When does a Dirac level dive? Critical couplings of an exponential charge in two dimensions

In the continuum in two dimensions (ħ = c = 1, unit mass), the radial Dirac equations are G′ + κG/r = (1 + E − V)F and F′ − κF/r = (1 − E + V)G. Here V = −ζf, with f = (1 − (1 + 110r)e^(−220r))/r. For κ = −1/2, 1/2 and −3/2, bound the ζ at which the lowest level reaches the lower continuum, E = −1. Errors are relative to that ζ.

Bounds are rounded outwards (lower ones down, upper ones up). Errors come from the printed numbers.

At E = −1, eliminating F leaves the form ∫[(G′ + κG/r)²/(ζf) + (2 − ζf)G²] dr, which is positive until the level dives. Completing the square with any y(r) gives ζ ≥ inf L, where L = (2 + y′ − 2κy/r)/((1 + y²)f). Setting the form to zero for a trial G, with averages in G², gives ζ ≤ (1 + √(1 + PK))/P, with P = ⟨f⟩ and K = ⟨(G′/G + κ/r)²/f⟩. From a simple start, and with coefficients from convex optimization, each step adds the term that does best and can be rounded and proved in interval arithmetic, with near ties going to the shorter formula. A few of the others, picked by rank, are compared with it, using unrounded and uncertified optima. The tables give L at a few radii, the lower bound's error, and the time to round and prove it. Errors are measured from the middle of a validated node count's interval.

Take κ = −1/2.
1. With y = 0.9, L = (2 + 0.9/r)/(1.81f) ≥ 0.532, tightest at r ≈ 0.027.
2. Adding ln(1 + 200r) removes 89% of the error. That gain would be 88% as large with r/(0.05 + r) and 45% with r e^(−5r). The constant drops out. With y = 0.383 ln(1 + 200r), y′ + y/r = 0.383 ln(1 + 200r)/r + 76.6/(1 + 200r) and L ≥ 0.726, tightest at r ≈ 0.020 and 0.19.
A node count gives 0.7506 < ζ < 0.7507.
step | L(0.003) | L(0.016) | L(0.056) | L(0.21) | L(0.9) | error | time
1 | 1.601 | 0.561 | 0.559 | 0.729 | 1.492 | 29% | 8 ms
2 | 1.021 | 0.730 | 0.741 | 0.727 | 0.840 | 3.3% | 20 ms
G = √r e^(−11r) has P = 210/11 ≈ 19.0909 and K = ⟨11²/f⟩ ≈ 11.0265, so ζ ≤ 0.815 (8.6%). G = √r e^(−5√r) has P ≈ 13.6722 and K = ⟨(2.5/√r)²/f⟩ ≈ 6.44838, so ζ ≤ 0.764 (1.8%).

Take κ = 1/2.
1. With y = −0.9, L = (2 + 0.9/r)/(1.81f) ≥ 0.532, tightest at r ≈ 0.027.
2. Adding 1/√r removes 77% of the error. That gain would be 86% as large with r/(0.01 + r). With y = 0.3 − 0.228/√r, y′ − y/r = −0.3/r + 0.342/r^(3/2) and L ≥ 0.812, tightest at r ≈ 0.014 and 0.15.
3. Adding r/(0.01 + r²) removes 52% of the error. That gain would be 95% as large with r e^(−10r). With y = 0.8 − 0.277/√r − 0.058r/(0.01 + r²), y′ − y/r = −0.8/r + 0.4155/r^(3/2) + 1160r²/(1 + 100r²)² and L ≥ 0.855, tightest at r ≈ 0.013, 0.063 and 0.33.
A node count gives 0.8952 < ζ < 0.8953.
step | L(0.003) | L(0.012) | L(0.038) | L(0.14) | L(0.8) | error | time
1 | 1.601 | 0.612 | 0.540 | 0.652 | 1.381 | 41% | 8 ms
2 | 1.196 | 0.817 | 0.872 | 0.816 | 1.679 | 9.3% | 40 ms
3 | 1.127 | 0.855 | 0.877 | 0.912 | 1.195 | 4.5% | 80 ms
G = r^(3/2) e^(−23r) has P ≈ 15.1557 and K = ⟨(2/r − 23)²/f⟩ ≈ 16.1107, so ζ ≤ 1.100 (23%). G = r^(3/2) e^(−10r^(1/3)) has P ≈ 7.89871 and K = ⟨(2/r − 10/(3r^(2/3)))²/f⟩ ≈ 4.77470, so ζ ≤ 0.915 (2.2%).

Take κ = −3/2.
1. With y = 1, L = (2 + 3/r)/(2f) ≥ 1.53, tightest at r ≈ 0.033.
2. Adding r/(0.02 + r) removes 83% of the error. That gain would be 95% as large with ln(1 + 200r). The constant drops out. With y = 1.27r/(0.02 + r), y′ + 3y/r = 127(2 + 75r)/(1 + 50r)² and L ≥ 1.674, tightest at r ≈ 0.11.
3. Adding √r removes 37% of the error. That gain would be 76% as large with ln(1 + 10r). With y = 1.1r/(0.02 + r) + 0.66√r, y′ + 3y/r = 110(2 + 75r)/(1 + 50r)² + 2.31/√r and L ≥ 1.685, tightest at r ≈ 0.019 and 0.15.
A node count gives 1.70371 < ζ < 1.70372.
step | L(0.008) | L(0.024) | L(0.062) | L(0.17) | L(0.6) | error | time
1 | 2.23 | 1.55 | 1.56 | 1.67 | 2.10 | 10% | 7 ms
2 | 1.781 | 1.681 | 1.685 | 1.688 | 1.962 | 1.7% | 20 ms
3 | 1.803 | 1.691 | 1.705 | 1.687 | 1.785 | 1.1% | 40 ms
G = r^(3/2) e^(−30r) has P = 375925/19208 ≈ 19.5713 and K = ⟨30²/f⟩ ≈ 60.0897, so ζ ≤ 1.81 (6.2%). G = r² e^(−16r^(1/3)) has P ≈ 14.4767 and K = ⟨(0.5/r − 16/(3r^(2/3)))²/f⟩ ≈ 39.0499, so ζ ≤ 1.7130 (0.54%).

The local and trial bounds alone prove that κ = −1/2 dives before κ = 1/2, and prove that κ = 1/2 dives before κ = −3/2.